Weighted clusters for the spin-1/2 J–Q model on the J₁–J₂–J₃ square lattice, J = (1, 0.3, 1), Q = 1

Spins 1/2 sit on the infinite J₁–J₂–J₃ square lattice. Its 2D cell has one site (A), and A(1,0) is A shifted by (1,0) cells. Each cell's six bonds form three symmetry classes:
class 1, J₁ = 1: A–A(1,0), A–A(0,1) (first neighbours, making a connected net)
class 2, J₂ = 0.3: A–A(1,1), A–A(1,−1) (second neighbours, making separate nets)
class 3, J₃ = 1: A–A(2,0), A–A(0,2) (third neighbours, making separate nets)
H = Σ J Sᵢ·Sⱼ − Q Σ R counts each bond once, with Q = 1 and ħ = 1. Each cell has a term R on the ring A–A(0,1)–A(1,1)–A(1,0). On a ring 1–2–3–4, R = Π₁₂Π₃₄ + Π₁₄Π₂₃, with the singlet projector Πᵢⱼ = 1/4 − Sᵢ·Sⱼ. Bound the ground-state energy per site, e.

Bounds are rounded outwards (lower ones down, upper ones up). Gaps and percentages come from the printed numbers.

Let c₁, c₂, c₃ be the means of ⟨S·S⟩ over each class and r that of ⟨R⟩ over the rings. Then e = 2c₁ + 0.6 c₂ + 2c₃ − r. One bond has S·S = −3/4, 1/4 at total spin 0, 1, with levels −0.75, 0.25 in classes 1 and 3; −0.225, 0.075 in class 2. R lies between 0 and 3/2. Term by term, e ≥ −4 × 0.75 − 2 × 0.225 − 1.5 = −4.9500.

Any state bounds e from above. These repeat a unit along the given cell vectors, perhaps with commuting or disjoint gates on top, so that interval arithmetic can evaluate them on the infinite lattice.
optimized unit | repeated by | e ≤
twelve unentangled spins | (3,0) (0,4) | −0.7656
one 16-site cluster | (4,0) (0,4) | −1.2586
one 16-site cluster joined by four 4-site gates | (4,0) (0,4) | −1.2602

For Anderson's cluster bound, spread one cell's total couplings, 2 for c₁, 0.6 for c₂, 2 for c₃ and −1 for r, over the matching terms in a cluster, to make an operator W. Averaged over its symmetry copies, ⟨W⟩ = e in the ground state, so e ≥ λ for its lowest eigenvalue λ. The weights can be tuned, and other terms added with weights that cancel over equivalent places, since neither changes that average. These are five of 38 clusters tried with tuned weights, each the best trade-off of bound and simplicity in its size range, except IV, picked as a weaker contrast:
I, a triangle with five of its 18 neighbours: A, A(1,0), A(0,−1), A(1,−1), A(−1,0), A(0,1), A(2,0), A(0,−2)
II, a tetrahedron with six of its 20 neighbours: A, A(1,0), A(0,−1), A(1,−1), A(−1,−1), A(0,−2), A(−1,0), A(1,−2), A(0,1), A(2,−1)
III, A with its twelve neighbours: A, A(1,0), A(−1,0), A(0,1), A(0,−1), A(1,1), A(1,−1), A(−1,1), A(−1,−1), A(2,0), A(−2,0), A(0,2), A(0,−2)
IV, a triangle with ten of its 20 neighbours: A, A(1,0), A(−1,0), A(0,1), A(0,−1), A(1,1), A(1,−1), A(−1,1), A(−1,−1), A(1,2), A(1,−2), A(−1,2), A(−1,−2)
V, a triangle with twelve of its 20 neighbours: A, A(1,0), A(−1,0), A(0,1), A(0,−1), A(0,2), A(0,−2), A(2,0), A(−2,0), A(1,1), A(1,−1), A(−1,1), A(−1,−1), A(3,0), A(−3,0)

The table has certified lower bounds on e, with the number of free weights in brackets. The gap is from a row's best bound to the best trial state's energy, relative to 1.1352, that state's depth below the infinite-temperature energy −0.125.
cluster | sites | bonds by class | equal weights | tuned weights | added pair terms | added four-site terms | gap | seconds
I | 8 | 8+7+4 | −2.0943 | −1.5910 (8) | −1.5900 (10) | −1.5402 (51) | 25% | 0.3
II | 10 | 12+11+6 | −1.8179 | −1.4901 (14) | −1.4884 (19) | −1.4366 (198) | 16% | 7
III | 13 | 16+16+10 | −1.4817 | −1.3961 (6) | −1.3946 (8) | −1.3795 (85) | 11% | 22
IV | 13 | 16+12+12 | −1.6897 | −1.5092 (11) | −1.5042 (15) | not run | 21% | 0.8
V | 15 | 18+16+12 | −1.6004 | −1.3876 (15) | −1.3831 (26) | not run | 11% | 14
On III, tuned weights close 39% of the gap from −1.4817, added pair terms 0.68% and added four-site terms 6.8%. The 10 sites of II beat the 13 of IV by 0.0676.

Number the sites of III from 1 to 13. Each row's terms share its weight evenly.
for | terms | equal weight | mean in a ground state of that W | tuned weight
c₁ | 1–2, 1–3, 1–4, 1–5 | 0.5 | −0.280 | 1.84
c₁ | 2–6, 2–7, 3–8, 3–9, 4–6, 4–8, 5–7, 5–9 | 1 | −0.390 | −0.64
c₁ | 2–10, 3–11, 4–12, 5–13 | 0.5 | 0.087 | 0.8
c₂ | 1–6, 1–7, 1–8, 1–9 | 0.15 | 0.138 | 0.06
c₂ | 2–4, 2–5, 3–4, 3–5 | 0.15 | 0.116 | 0.43
c₂ | 6–10, 6–12, 7–10, 7–13, 8–11, 8–12, 9–11, 9–13 | 0.3 | −0.157 | 0.11
c₃ | 1–10, 1–11, 1–12, 1–13 | 0.8 | −0.142 | 1.56
c₃ | 2–3, 4–5 | 0.4 | −0.026 | 0.41
c₃ | 6–7, 6–8, 7–9, 8–9 | 0.8 | 0.101 | 0.03
r | 1–4–6–2, 3–8–4–1, 5–1–2–7, 9–3–1–5 | −1 | 0.943 | −1
Equal weights let c₁ be −0.390 on 2–6 but 0.087 on the equivalent 2–10. Tuning gives these two terms the weights −0.080 and 0.20, and both means become −0.231 in a mixture of the tuned W's lowest states. For total Sᶻ = 1/2, 3/2, 5/2, 7/2, 9/2, W's lowest levels are −1.3960, −1.3960, −1.3960, −1.2707, −1.0963, and no other sector goes below the least of them. With these rounded weights, interval Cholesky factorization proves W ≥ −1.3961, so e ≥ −1.3961.

The best lower bound is the table's entry for III with added four-site terms, whose certificate isn't printed. So −1.3795 ≤ e ≤ −1.2602, which is 0.4946 to 0.6139 below the unentangled state's −0.7656. Diagonalizing 18 sites with periods (3,3) (3,−3) gives an uncertified −1.2403, which the upper bound rules out for the infinite lattice.
uncertified mean | optimum of cluster III | best trial state | difference × coefficient in e
c₁ | −0.2410 | −0.2466 | −0.0112
c₂ | 0.0557 | 0.0630 | 0.0044
c₃ | −0.0792 | −0.0255 | 0.1074
r | 0.7725 | 0.7539 | 0.0186
The last column adds up to 0.1192, which differs from cluster III's gap of 0.1193 owing to rounding.

Retuning cluster III, without added terms, at other values of Q gives these bounds, beside its uncertified means:
Q | e ≥ | c₁ | c₂ | c₃ | r
0.25 | −0.9366 | −0.12 | 0.01 | −0.29 | 0.43
0.5 | −1.0618 | −0.16 | 0.02 | −0.23 | 0.57
0.75 | −1.2181 | −0.20 | 0.04 | −0.17 | 0.67
1.25 | −1.5920 | −0.25 | 0.06 | −0.06 | 0.80
1.5 | −1.7948 | −0.26 | 0.07 | −0.04 | 0.82
2 | −2.2142 | −0.28 | 0.09 | −0.004 | 0.85
Used as a trial state at another Q, the original ground state has energy e + (−r)(Q − 1), which can't be below that row's bound. Since e ≤ −1.2602, Q = 2 gives r ≤ (−2.2142 + 1.2602)/(−1) ≤ 0.954 and Q = 0.25 gives r ≥ (−0.9366 + 1.2602)/0.75 ≥ 0.431.